Temple's bound for an excited level of HeH₂³⁺ as a bent triatomic

Nuclei 1–3, of charges 1, 2, 1, are fixed in the xy plane with R₁₂ = 2.5, R₂₃ = 2.5 and an angle of 150° at 2, which the x axis bisects. An electron in ℝ³, at distances r₁, r₂, r₃ from them, has H = −½Δ − 1/r₁ − 2/r₂ − 1/r₃ in atomic units. We enclose the lowest level E that transforms like z under C₂v, about the centroid, from a trial function's mean ⟨H⟩ and variance σ².

Bounds are rounded outwards (lower ones down, upper ones up), and gaps come from the printed numbers. Each basis's ⟨H⟩ and Eckart's numerator are rounded up, and ρ and Eckart's denominator down.

The point group C₂v makes the sites within {1,3} equivalent. The distances, which the sums use unrounded, are
site | to 1 | to 2 | to 3 | others' charge/distance, summed
1 | 0 | 2.5 | 4.83 | 1.01
2 | 2.5 | 0 | 2.5 | 0.800

All trial functions below have E's symmetry. If ρ is at most the next level of that symmetry, then ⟨(H−E)(H−ρ)⟩ ≥ 0, so E ≥ ⟨H⟩ − σ²/(ρ − ⟨H⟩) once ⟨H⟩ < ρ. Birman–Schwinger with N Sturmian shells on each of the 3 sites and a bounded tail certifies these floors under the first three such levels:
N | lowest | second | third | time
2 | −1.42 | −1.09 | −0.889 | 8 ms
4 | −1.20 | −0.723 | −0.676 | 9 ms
6 | −1.18 | −0.703 | −0.647 | 10 ms
8 | −1.18 | −0.701 | −0.642 | 30 ms
12 | −1.18 | −0.700 | −0.640 | 0.2 s
18 | −1.172 | −0.6998 | −0.6396 | 4.8 s
So take ρ = −0.7.

Now give each site Gaussians with exponents 0.015×2.5ʲ, j = 0–16 for p, 0–7 for d and 2–5 for f, and keep their combinations of that symmetry; the interval integrals take 1.2 s. Temple uses the Ritz vector, and Lehmann's bound is Temple's maximized over the basis, which grows in j or in angular momentum, whichever gives the smaller σ². The split is the percentage of σ² within 0.1 of a site, from 0.1 to 1, and beyond 1 (uncertified).
basis | size | ⟨H⟩ | σ² ≤ | split | Temple | Lehmann | its gap/(−E)
p, j≤4 | 10 | −1.1603 | 0.0517 | 1/77/22 | −1.273 | −1.222 | 5.3%
p, j≤6 | 14 | −1.1671 | 0.0115 | 9/50/41 | −1.192 | −1.189 | 1.9%
p, j≤8 | 18 | −1.1672 | 0.00589 | 6/15/79 | −1.180 | −1.179 | 1.0%
pd, j≤8 | 42 | −1.17087 | 0.00154 | 23/17/60 | −1.1742 | −1.1739 | 0.26%
pdf, j≤8 | 62 | −1.17114 | 0.000571 | 64/23/13 | −1.1724 | −1.1722 | 0.091%
pdf, j≤11 | 68 | −1.171150 | 0.000103 | 12/19/69 | −1.17137 | −1.17132 | 0.015%
pdf, j≤16 | 78 | −1.171150 | 9.46×10⁻⁵ | 4/21/75 | −1.17136 | −1.17130 | 0.013%
In the last row Temple's bound is 9.46×10⁻⁵/0.471 ≈ 0.00020 under ⟨H⟩, and beats the Sturmian floor −1.172.

Raising the top exponent from 23 to 358 divides σ² by 5.5 and lifts Temple's bound by 0.0010, while the unrounded ⟨H⟩ moves by 1×10⁻⁶. In the row p, j≤4, Lehmann's vector cuts Temple's error, measured from −1.171150, 2.0-fold although only 76% of it is the wanted state; 2% is the last row's second Ritz state, at −0.700.

Leaving out some of the 78 functions moves the two unrounded bounds as follows:
left out | ⟨H⟩ rises by | Lehmann falls by
j>8 | 1.2×10⁻⁶ | 0.00087
exponents up to 0.0375 | 7.4×10⁻⁷ | 1.5×10⁻⁶
d | 0.0017 | 0.0018
f | 0.00028 | 0.0016
those on {1,3} | 0.0020 | 0.0049
those on {2} | 0.058 | 0.045

With ρ = −1.09 from N = 2, Temple's last gap would be 0.0012 in place of 0.00020. Lehmann's method with two levels under ρ = −0.64 gives E ≥ −1.17126. Its floor for the second level of this symmetry is no better than the Sturmian one, which, with the second Ritz value, puts that level in [−0.69980, −0.69965], which is [0.47135, 0.47161] above E. By Eckart's inequality, at most (⟨H⟩ − E)/(ρ − E) ≤ 0.00011/0.471 ≤ 0.00024 of the last Ritz vector's squared norm lies outside the true state. Altogether −1.17126 ≤ E ≤ −1.17115.